Four spin-½ fermions on a ring with two barriers

Four spin-½ fermions (ħ = m = 1) move in the continuum on a ring of circumference 12, with −6 ≤ x ≤ 6, in the potential v(x) = χ[−3.5, −2.5] + 0.2χ[2.75, 3.25], where χ is 1 on its interval and 0 elsewhere. They have the Gaussian repulsion w(r) = 2 exp(−r²) along the chord r = (12/π)|sin(πΔx/12)|. E is the lowest singlet without flux. What does a flux Φ of half a quantum do?

Bounds, including those on one-particle levels, are rounded outwards (lower ones down, upper ones up). Gaps come from the printed numbers.

The lowest one-particle levels are:
Φ | orbital | free wavenumber | energy to first order in v | certified at least
0 | 1 | 0 | 0 + 0.092 | 0.041
0 | 2, 3 | ±(1/6)π | 0.137 + 0.092 ± 0.088 | 0.140, 0.265
0 | 4, 5 | ±(1/3)π | 0.548 + 0.092 ± 0.077 | 0.561, 0.717
0 | 6, 7 | ±(1/2)π | 1.234 + 0.092 ± 0.061 | 1.261, 1.407
½ | 1, 2 | ±(1/12)π | 0.034 + 0.092 ± 0.074 | 0.050, 0.111
½ | 3, 4 | ±(1/4)π | 0.308 + 0.092 ± 0.067 | 0.332, 0.447
Dropping w gives E ≥ 2 × 0.041 + 2 × 0.140 = 0.362.

A preliminary trial state gives E ≤ 1.21. Bazley's inequality w ≥ P[P(w + c)⁻¹P]⁻¹P − c holds for any projection P and shift c > 0. If P keeps the orbital products with energy under the cutoff 1.21 + 6c, all others stay at or above 1.21, and a finite matrix gives the bound. Projected singly, the pairs in the orbitals (1,1,2,2), even or odd under exchange, would trade means for harmonic means:
pair | number | ⟨w⟩ | 1/⟨1/(w + 0.05)⟩ − 0.05
(1,1) even | 1 | 0.372 | 0.032
(1,2) odd | 3 | 0.325 − 0.306 ≈ 0.019 | 0.003
(1,2) even | 1 | 0.325 + 0.306 ≈ 0.631 | 0.082
(2,2) even | 1 | 0.417 | 0.031
First order is about 0.362 + 0.372 + 3 × 0.019 + 0.631 + 0.417 ≈ 1.839. The cutoff 1.51 keeps 30 singlets and gives 0.803. The best trial state's main configurations in the first eight orbitals have these uncertified weights.
orbitals | energy | in that matrix's lowest state | in the best trial state
(1,1,2,2) | 2 × 0.041 + 2 × 0.140 = 0.362 | 0.8179 | 0.5064
(1,2,3,4) | 0.041 + 0.140 + 0.265 + 0.561 = 1.007 | 0.0427 | 0.1115
(2,2,3,3) | 2 × 0.140 + 2 × 0.265 = 0.810 | 0.0397 | 0.0753
(1,2,2,5) | 0.041 + 2 × 0.140 + 0.717 = 1.038 | 0.0179 | 0.0468
(1,2,2,3) | 0.041 + 2 × 0.140 + 0.265 = 0.586 | 0.0122 | 0.0454
(1,1,3,3) | 2 × 0.041 + 2 × 0.265 = 0.612 | 0.0451 | 0.0300
(1,1,2,6) | 2 × 0.041 + 0.140 + 1.261 = 1.483 | 0.0056 | 0.0262
all others | – | 0.0189 | 0.1584

Rayleigh–Ritz gives upper bounds, and gaps are relative to w's effect, 0.807.
c | cutoff | states | lower | upper | gap | time
0.05 | 1.51 | 30 | 0.80 | 1.30 | 62% | 30 ms
0.2 | 2.41 | 94 | 1.06 | 1.22 | 20% | 40 ms
0.5 | 4.21 | 322 | 1.152 | 1.173 | 2.6% | 0.097 s
1 | 7.21 | 1009 | 1.1663 | 1.1686 | 0.29% | 0.57 s
At the fixed cutoff 4.21, c = 0.025 gives 1.083, c = 0.25 gives 1.141, c = 0.5 gives 1.152 and c = 0.55 gives only the omitted states' 4.21 − 6 × 0.55 = 0.91. Altogether 1.1663 ≤ E ≤ 1.1686.

The same method encloses the other states.
state | bound without w | main orbitals and weight | lower | upper | minus E
lowest triplet at Φ = 0 | 0.487 | (1,1,2,3), 65% | 1.1514 | 1.1540 | [−0.0172, −0.0123]
lowest quintet at Φ = 0 | 1.007 | (1,2,3,4), 96% | 1.30351 | 1.30364 | [0.13491, 0.13734]
lowest singlet at Φ = ½ | 0.322 | (1,1,2,2), 59% | 1.1132 | 1.1150 | [−0.0554, −0.0513]
lowest triplet at Φ = ½ | 0.543 | (1,1,2,3), 59% | 1.2038 | 1.2069 | [0.0352, 0.0406]
lowest quintet at Φ = ½ | 0.940 | (1,2,3,4), 96% | 1.24518 | 1.24533 | [0.07658, 0.07903]
The flux lowers the ground state by between 0.0364 and 0.0408. The ground state is a triplet at Φ = 0 and a singlet at Φ = ½.

Other repulsions give:
w | ground state at Φ = 0 | at Φ = ½ | shift
0.2 exp(−r²) | singlet [0.50041, 0.50140] | singlet [0.45345, 0.45444] | [−0.04795, −0.04597]
0.5 exp(−r²) | singlet [0.6727, 0.6756] | singlet [0.6179, 0.6210] | [−0.0577, −0.0517]
exp(−r²) | singlet [0.8899, 0.8944] | singlet [0.8308, 0.8353] | [−0.0636, −0.0546]
3 exp(−r²) | triplet or singlet [1.288, 1.324] | singlet [1.2866, 1.2954] | [−0.0374, 0.0074]